The monomer–dimer gas on a three-dimensional net with coordination 3, 4 and 5

The infinite net has sites A, B and C in each cell (r₁,r₂,r₃). The bonds are A–B(0,−1,0), A–C, A–C(0,0,−1), B–B(1,0,0), B–C, B–C(−1,0,−1) and their translates, where a bare letter means cell 0. Dimers cover bonds, no two sharing a site, with activity z = 1. Bound the pressure p = lim (ln Z)/N per site.

Bounds are rounded outwards (lower ones down, upper ones up). Gaps and percentages come from the printed numbers.

By Heilmann–Lieb the matching polynomial's roots are real, with squares x ≤ 4(5 − 1) = 16. So p is the mean of g(x) = ½ ln(1 + x), whose derivatives alternate in sign. By Godsil, ⟨xᵏ⟩ counts closed walks of length 2k on the tree of self-avoiding paths.

From A, the paths of 1, 2, … steps number 3, 10, 34, 106, 320, and the closed walks of 2, 4, … steps 3, 3² + 4 + 2×3 = 19, 3³ + 2×3×10 + 4² + 2×3² + 34 = 155, then 1437 and 14349.
From B, the paths of 1, 2, … steps number 5, 16, 46, 142, 450, and the closed walks of 2, 4, … steps 5, 5² + 2 + 2×4 + 2×3 = 41, 5³ + 2×5×16 + 2² + 2×4² + 2×3² + 46 = 385, then 3867 and 40497.
From C, the paths of 1, 2, … steps number 4, 12, 40, 124, 372, and the closed walks of 2, 4, … steps 4, 4² + 2×2 + 2×4 = 28, 4³ + 2×4×12 + 2×2² + 2×4² + 40 = 240, then 2288 and 23236.
With one ring of 5 bonds per cell, the mean first departs from that on the tree of all non-reversing paths at k = 5: 78092/3 − 10×1/3 = 78082/3.

For k = 0, 1, …, the moments mₖ = ⟨xᵏ⟩ begin 1, 4, 88/3, 260, 7592/3, 78082/3, 832564/3, 9106186/3. The means of (16 − x)xᵏ begin 12, 104/3, 628/3, 4888/3, 43390/3, 138916.

A Gauss, Radau or Lobatto rule replaces the spectrum by a few weighted nodes with the same moments up to order K, fixing none, one or both ends of x's range as nodes. The others are the roots of a polynomial that is orthogonal under the weight which vanishes at those ends. The rule integrates a Hermite interpolant of g, whose remainder has one sign, so rules with a node at 0 give lower bounds and the others upper bounds.
K = 1: Lobatto gives (3/4) g(0) + (1/4) g(16), so p ≥ 0.354.
   Gauss gives g(4), so p ≤ 0.805.
K = 2: Radau gives (5/11) g(0) + (6/11) g(22/3), so p ≥ 0.578.
   Radau gives (54/59) g(26/9) + (5/59) g(16) ≈ 0.622 + 0.120, so p ≤ 0.742.
K = 3: Lobatto gives (737/1884) g(0) + 0.5763 g(157/26) + (101/3108) g(16) ≈ 0 + 0.562 + 0.046, so p ≥ 0.608.
   Gauss, from the roots of 30x² − 321x + 404, gives 0.6734 g(1.457) + 0.3266 g(9.243) ≈ 0.303 + 0.380, so p ≤ 0.683.
K = 4: Radau, from the roots of 101x² − 1404x + 3731, gives 0.2888 g(0) + 0.4954 g(3.579) + 0.2158 g(10.32) ≈ 0 + 0.3769 + 0.2618, so p ≥ 0.638.
   Radau, from the roots of 737x² − 6916x + 7123, gives 0.61249 g(1.1777) + 0.37485 g(8.206) + 0.012658 g(16) ≈ 0.2383 + 0.4161 + 0.0179, so p ≤ 0.673.
K = 5: Lobatto, from the roots of 14246x² − 180362x + 419547, gives 0.2628 g(0) + 0.47563 g(3.0711) + 0.2567 g(9.589) + 0.004845 g(16) ≈ 0 + 0.3339 + 0.3029 + 0.0069, so p ≥ 0.643.
   Gauss, from the roots of 6466x³ − 110274x² + 457033x − 274588, gives 0.4807 g(0.7209) + 0.3649 g(5.376) + 0.15439 g(10.958) ≈ 0.13047 + 0.33800 + 0.19155, so p ≤ 0.661.
K = 6: Radau, from the roots of 137294x³ − 2787588x² + 15905735x − 22310174, gives 0.21336 g(0) + 0.40065 g(2.088) + 0.2707 g(6.841) + 0.11531 g(11.37) ≈ 0 + 0.2259 + 0.2787 + 0.1450, so p ≥ 0.6496.
   Radau, from the roots of 378038x³ − 5982180x² + 22356683x − 11559326, gives 0.4451 g(0.6140) + 0.36637 g(4.770) + 0.18670 g(10.44) + 0.0018725 g(16) ≈ 0.1065 + 0.3211 + 0.2275 + 0.0027, so p ≤ 0.6578.

Gaps are relative to the last row's midpoint, p ≈ 0.653, and some odd K are skipped.
K | p ≥ | p ≤ | gap/p
6 | 0.6496 | 0.6578 | 1.3%
7 | 0.6507 | 0.6549 | 0.64%
8 | 0.6522 | 0.6544 | 0.34%
10 | 0.65290 | 0.65348 | 0.089%
12 | 0.65307 | 0.65325 | 0.028%
14 | 0.653128 | 0.653176 | 0.0074%
15 | 0.653134 | 0.653160 | 0.0040%
These rules and 15 exact moments took 4 s. The Mayer series begins 2 − 22/3 + 130/3 − 949/3 ≈ −278.3, with growing terms. Over a range of z, K = 8 gives:
z | p ≥ | p ≤
1/4 | 0.296792 | 0.296812
1/2 | 0.45451 | 0.45480
1 | 0.6522 | 0.6544
2 | 0.8831 | 0.8922
4 | 1.137 | 1.164
10 | 1.496 | 1.564

The covered share of the sites is ρ = ⟨zx/(1 + zx)⟩. Its derivatives in x alternate too, and the rules without the top node are Padé approximants. These are the first few.
ρ ≤ 4z/(1 + 4z) = 0.8000
ρ ≥ 12z/(3 + 22z) = 0.4800
ρ ≤ (120z + 404z²)/(30 + 321z + 404z²) ≤ 0.6941
ρ ≥ (1212z + 7960z²)/(303 + 4212z + 11193z²) ≥ 0.5839
ρ ≤ (77592z + 754280z² + 823764z³)/(19398 + 330822z + 1371099z² + 823764z³) ≤ 0.6506
K = 15 gives 0.62701 ≤ ρ ≤ 0.62724. The Bethe approximation, which ignores rings, gives p ≈ 0.653211, and that lies 0.0078% of p above the upper bound.